Handy–Bessis bounds for the potential −2.4x³ + 10x² + 0.8x on −1 < x < 2

A particle is held in −1 < x < 2 by hard walls, where ψ = 0. It has H = p² + V, with V = −2.4x³ + 10x² + 0.8x and ħ = 2m = 1. Bound the lowest level, E₀.

Bounds, including derived ones, are rounded outwards (lower ones down, upper ones up). Widths and widening factors come from the printed numbers.

The lowest state has no node, so μₜ = ∫xᵗψ dx are the moments of a positive measure. For a test function h, (H − E)h = R with
  R = −h″ + (−2.4x³ + 10x² + 0.8x − E)h.
At E = E₀, ∫Rψ dx = −σ₋h(−1) − σ₊h(2), where σ₋ = |ψ′| at x = −1 and σ₊ = |ψ′| at x = 2. Taking h = xᵗ gives
  −2.4μₜ₊₃ + 10μₜ₊₂ + 0.8μₜ₊₁ − Eμₜ − t(t − 1)μₜ₋₂ + σ₋·(−1)ᵗ + σ₊·2ᵗ = 0
With μ₀ = 1, in terms of E, μ₁, μ₂, μ₃ and μ₄,
  σ₊ = (5E − 4μ₁ + 5Eμ₁ − 54μ₂ − 38μ₃ + 12μ₄)/15
  σ₋ = (10E − 8μ₁ − 5Eμ₁ − 96μ₂ + 74μ₃ − 12μ₄)/15
  μ₅ = (−10 + 10E − 8μ₁ + 5Eμ₁ − 104μ₂ − 5Eμ₂ − 22μ₃ + 62μ₄)/12
  μ₆ = (−250 + 310E − 428μ₁ + 215Eμ₁ − 3272μ₂ − 125Eμ₂ − 1306μ₃ − 30Eμ₃ + 1790μ₄)/72

Their Hankel matrix must be positive, also when weighted by 2 + x − x². Where that fails, some h has R > 0 and is not negative at a wall, which the integral above forbids at E₀. At E = 1,
  h = x³ − 10x² + 8x + 19.5
  h″ = 6x − 20
  R = −2.4x⁶ + 34x⁵ − 118.4x⁴ + 24.2x³ + 211.4x² + 1.6x + 0.5
R is positive for −1 < x < 2, with minimum 0.50 at x ≈ −0.00379. As h > 0 too, the local energy E + R/h exceeds E, and E₀ > 1 (Barta).
At E = 1.6,
  h = −x⁵ + 40x⁴ − 100x² + 120
  h″ = −20x³ + 480x² − 200
  R = 2.4x⁸ − 106x⁷ + 399.2x⁶ + 273.6x⁵ − 1064x⁴ − 348x³ + 880x² + 96x + 8
R is positive for −1 < x < 2, with minimum 5.4 at x ≈ −0.0532. Also h > 0, so E₀ > 1.6.
At E = 5,
  h = x⁵ − 3x⁴ − x³ + 7.5x² − 4.4
  h″ = 20x³ − 36x² − 6x + 15
  R = −2.4x⁸ + 17.2x⁷ − 26.8x⁶ − 35.4x⁵ + 89.2x⁴ + 1.56x³ − 45.5x² + 2.48x + 7
R is positive for −1 < x < 2, with minimum 0.31 at x ≈ −0.503. Here h(−1) = 0.1 and h(2) = 1.6, and h changes sign at x ≈ −0.947 and 0.980. Kept only where h < 0, so that hR < 0, the test function is a trial state of energy below E, so E₀ < 5.
The table has the best bounds found as more moments are used, each with an exactly checked h. Diagonalization guides the search for E. The interval's width is relative to the first excitation energy, E₁ − E₀ ≈ 6.83.

moments up to | matrix size | E₀ | width | seconds
x⁴ | 3 | ≥ −0.1 | — | 0.04
x⁶ | 4 | ≥ 1.6 | — | 0.04
x⁸ | 5 | [2.1, 4.5] | 0.35 | 0.04
x¹⁰ | 6 | [3.12, 3.62] | 0.073 | 0.05
x¹² | 7 | [3.29, 3.45] | 0.023 | 0.05
x¹⁴ | 8 | [3.329, 3.369] | 0.0059 | 0.06
x¹⁶ | 9 | [3.3498, 3.3565] | 9.8×10⁻⁴ | 0.08
x²⁰ | 11 | [3.352571, 3.352634] | 9.2×10⁻⁶ | 0.1
x²⁴ | 13 | [3.35259784, 3.35259830] | 6.7×10⁻⁸ | 0.2

With moments up to x¹⁰: leaving out the matrix weighted by 2 + x − x² widens the interval to [2.0, 4.1], by a factor of 4.2. Leaving out the sign of σ₋ and σ₊ widens the interval to [3.07, 3.62], by a factor of 1.10.

Let E* be the lowest level for V = −2.4x³ + 10x² + 0.4x. With test functions h,
  R = −h″ + (−2.4x³ + 10x² + 0.4x − E)h
  −2.4μₜ₊₃ + 10μₜ₊₂ + 0.4μₜ₊₁ − Eμₜ − t(t − 1)μₜ₋₂ + σ₋·(−1)ᵗ + σ₊·2ᵗ = 0
  σ₊ = (5E − 2μ₁ + 5Eμ₁ − 52μ₂ − 38μ₃ + 12μ₄)/15
  σ₋ = (10E − 4μ₁ − 5Eμ₁ − 98μ₂ + 74μ₃ − 12μ₄)/15
  μ₅ = (−10 + 10E − 4μ₁ + 5Eμ₁ − 102μ₂ − 5Eμ₂ − 24μ₃ + 62μ₄)/12
At E = 3,
  h = x⁷ − 3x⁶ − x⁵ + 9x⁴ − 12.7x² + 1.6x + 8.4
  h″ = 42x⁵ − 90x⁴ − 20x³ + 108x² − 25.4
  R = −2.4x¹⁰ + 17.2x⁹ − 27.2x⁸ − 35.8x⁷ + 98.6x⁶ − 4.92x⁵ − 67.84x⁴ + 10.76x³ + 14.74x² − 1.44x + 0.2
R is positive for −1 < x < 2, with minimum 0.17 at x ≈ 0.0474. Also h > 0, so E* > 3.
At E = 3.7,
  h = −x⁷ + 3x⁶ + 2x⁵ − 11x⁴ − 0.4x³ + 17x² − 1.7x − 10
  h″ = −42x⁵ + 90x⁴ + 40x³ − 132x² − 2.4x + 34
  R = 2.4x¹⁰ − 17.2x⁹ + 24.8x⁸ + 51.3x⁷ − 119.34x⁶ − 14.6x⁵ + 124.62x⁴ − 24.72x³ − 31.58x² + 4.69x + 3
R is positive for −1 < x < 2, with minimum 0.19 at x ≈ 0.558. Here h(−1) = 0.1 and h(2) = 3.4, and h changes sign at x ≈ −0.987 and 1.33, so E* < 3.7.
Moments up to x²⁴ put E* in [3.32066207, 3.32066247], and E* − E₀ in [−0.03193623, −0.03193537].